Casimir bounds for a Heisenberg magnet on an open ladder of four rungs

Site i has spin sᵢ and spin vector Sᵢ (ħ = 1). Enclose the lowest eigenvalue E₀ of
  (a) H = S₁·S₂ + S₁·S₃ + S₂·S₄ + S₃·S₄ + S₃·S₅ + S₄·S₆ + S₅·S₆ + S₅·S₇ + S₆·S₈ + S₇·S₈, with all spins 3/2
  (b) H = S₁·S₂ + S₁·S₃ + 2S₂·S₄ + 2S₃·S₄ + S₃·S₅ + S₄·S₆ + 2S₅·S₆ + 2S₅·S₇ + 2S₆·S₈ + S₇·S₈, with all spins 1
  (c) H = 2S₁·S₂ + 2S₁·S₃ + 2S₂·S₄ + 2S₃·S₄ + 2S₃·S₅ + 2S₄·S₆ + S₅·S₆ + 2S₅·S₇ + 2S₆·S₈ + 2S₇·S₈, with all spins 1/2

Bounds are rounded outwards (lower ones down, upper ones up). Percentages come from the rounded numbers as printed.

(a) Giving each term its own lowest eigenvalue, E₀ ≥ −75/2. Larger blocks can do better, and the addition of angular momenta solves some of them.

If the spins of two groups of sites add up to p ≥ q, the scalar product of their spin vectors is at least −q(p + 1). Allowing stars (a site with some of its neighbours), write H as the sum of the left sides in
  S₁·(S₂ + S₃) ≥ −(3/2)·4 = −6
  S₄·(S₂ + S₃ + S₆) ≥ −(3/2)·(11/2) = −33/4
  S₅·(S₃ + S₆ + S₇) ≥ −33/4
  S₈·(S₆ + S₇) ≥ −6
So E₀ ≥ −57/2 = −28.5. Allowing bipartite blocks (two groups with every bond between them) gains nothing.

For an upper bound, take the state with
  S₁ + S₄ + S₅ + S₈ (spin 6) and S₂ + S₃ + S₆ + S₇ (spin 6) coupled to spin 0, with scalar product −42
In a group of sites at its largest spin p, Sᵢ acts as sᵢ/p times the group's spin, and an inner bond gives sᵢsⱼ. This gives ⟨H⟩ = −21/8 − 21/8 − 21/8 − 21/8 − 21/8 − 21/8 − 21/8 − 21/8 − 21/8 − 21/8 = −105/4 = −26.25.

Hence −28.5 ≤ E₀ ≤ −26.25, a gap of 8.6% of the trial energy's depth below the spectrum's mean (at 0).

(b) Term by term, E₀ ≥ −30.

Allowing stars, write H as the sum of the left sides in
  S₅·S₇ ≥ −1·2 = −2
  S₁·(S₂ + S₃) ≥ −1·3 = −3
  2S₄·(S₂ + S₃) ≥ −2·1·3 = −6
  S₅·(S₃ + S₆ + S₇) ≥ −1·4 = −4
  S₆·(S₄ + S₅ + S₈) ≥ −4
  S₈·(S₆ + S₇) ≥ −3
The shared terms add up: 1 + 1 = 2 for S₅·S₇, S₅·S₆, S₆·S₈. So E₀ ≥ −22. Allowing bipartite blocks gains nothing.

For an upper bound, take the state with
  S₂ + S₃ (spin 2) and S₁ + S₄ (spin 2) coupled to spin 0, with scalar product −6
  S₅ + S₈ (spin 2) and S₆ + S₇ (spin 2) coupled to spin 0, with scalar product −6
A bond between separate factors of the state gives ⟨Sᵢᶻ⟩⟨Sⱼᶻ⟩. This gives ⟨H⟩ = −3/2 − 3/2 + 2·(−3/2) + 2·(−3/2) + 2·(−3/2) + 2·(−3/2) + 2·(−3/2) − 3/2 = −39/2 = −19.5.

Hence −22 ≤ E₀ ≤ −19.5, a gap of 13% of the trial energy's depth below the spectrum's mean (at 0). Numerically (uncertified) E₀ ≈ −20.4819, so the lower bound has 61% of the slack.

(c) Term by term, E₀ ≥ −57/4.

Allowing stars, write H as the sum of the left sides in
  2S₁·(S₂ + S₃) ≥ −2·(1/2)·2 = −2
  2S₄·(S₂ + S₃ + S₆) ≥ −2·(1/2)·(5/2) = −5/2
  S₅·(S₃ + S₇) ≥ −(1/2)·2 = −1
  S₅·(S₃ + S₆ + S₇) ≥ −(1/2)·(5/2) = −5/4
  2S₈·(S₆ + S₇) ≥ −2
Here 1 + 1 = 2 for S₃·S₅, S₅·S₇. So E₀ ≥ −35/4 = −8.75. Allowing bipartite blocks gains nothing.

For an upper bound, take 3a + 3b + 2c + 2d, where a = (1,2)(3,4)(5,7)(6,8), b = (1,2)(3,5)(4,6)(7,8), c = (1,3)(2,4)(5,7)(6,8), d = (1,3)(2,4)(5,6)(7,8) are products of singlets (↑↓ − ↓↑)/√2. Between two of them, Sᵢ·Sⱼ is −3/4 or 3/4 times the overlap if their bonds link i to j in an odd or even number of steps, and otherwise 0. So
  ⟨a|H|a⟩ = (3/4)(−2 − 2 − 2 − 2) = −6
  ⟨a|b⟩ = 1/4, ⟨a|H|b⟩ = (3/16)(−2 − 2 − 2 − 2 − 1 − 2 − 2 − 2) = −45/16
  ⟨a|c⟩ = 1/2, ⟨a|H|c⟩ = (3/8)(−2 − 2 − 2 − 2 − 2 − 2) = −9/2
  ⟨a|d⟩ = 1/4, ⟨a|H|d⟩ = (3/16)(−2 − 2 − 2 − 2 − 1 − 2 − 2 − 2) = −45/16
  ⟨b|H|b⟩ = (3/4)(−2 − 2 − 2 − 2) = −6
  ⟨b|c⟩ = 1/8, ⟨b|H|c⟩ = (3/32)(−2 − 2 − 2 − 2 − 2 − 2 − 1 − 2 − 2 − 2) = −57/32
  ⟨b|d⟩ = 1/4, ⟨b|H|d⟩ = (3/16)(−2 − 2 − 2 − 2 − 2 − 2 − 1 − 2) = −45/16
  ⟨c|H|c⟩ = (3/4)(−2 − 2 − 2 − 2) = −6
  ⟨c|d⟩ = 1/2, ⟨c|H|d⟩ = (3/8)(−2 − 2 − 1 − 2 − 2 − 2) = −33/8
  ⟨d|H|d⟩ = (3/4)(−2 − 2 − 1 − 2) = −21/4
and ⟨H⟩ = [9·(−6) + 18·(−45/16) + 12·(−9/2) + 12·(−45/16) + 9·(−6) + 12·(−57/32) + 12·(−45/16) + 4·(−6) + 8·(−33/8) + 4·(−21/4)]/[9 + 18·(1/4) + 12·(1/2) + 12·(1/4) + 9 + 12·(1/8) + 12·(1/4) + 4 + 8·(1/2) + 4] = −253/32 ≤ −7.9062.

Hence −8.75 ≤ E₀ ≤ −7.9062, a gap of 11% of the trial energy's depth below the spectrum's mean (at 0). Numerically E₀ ≈ −8.1904, so the lower bound has 66% of the slack.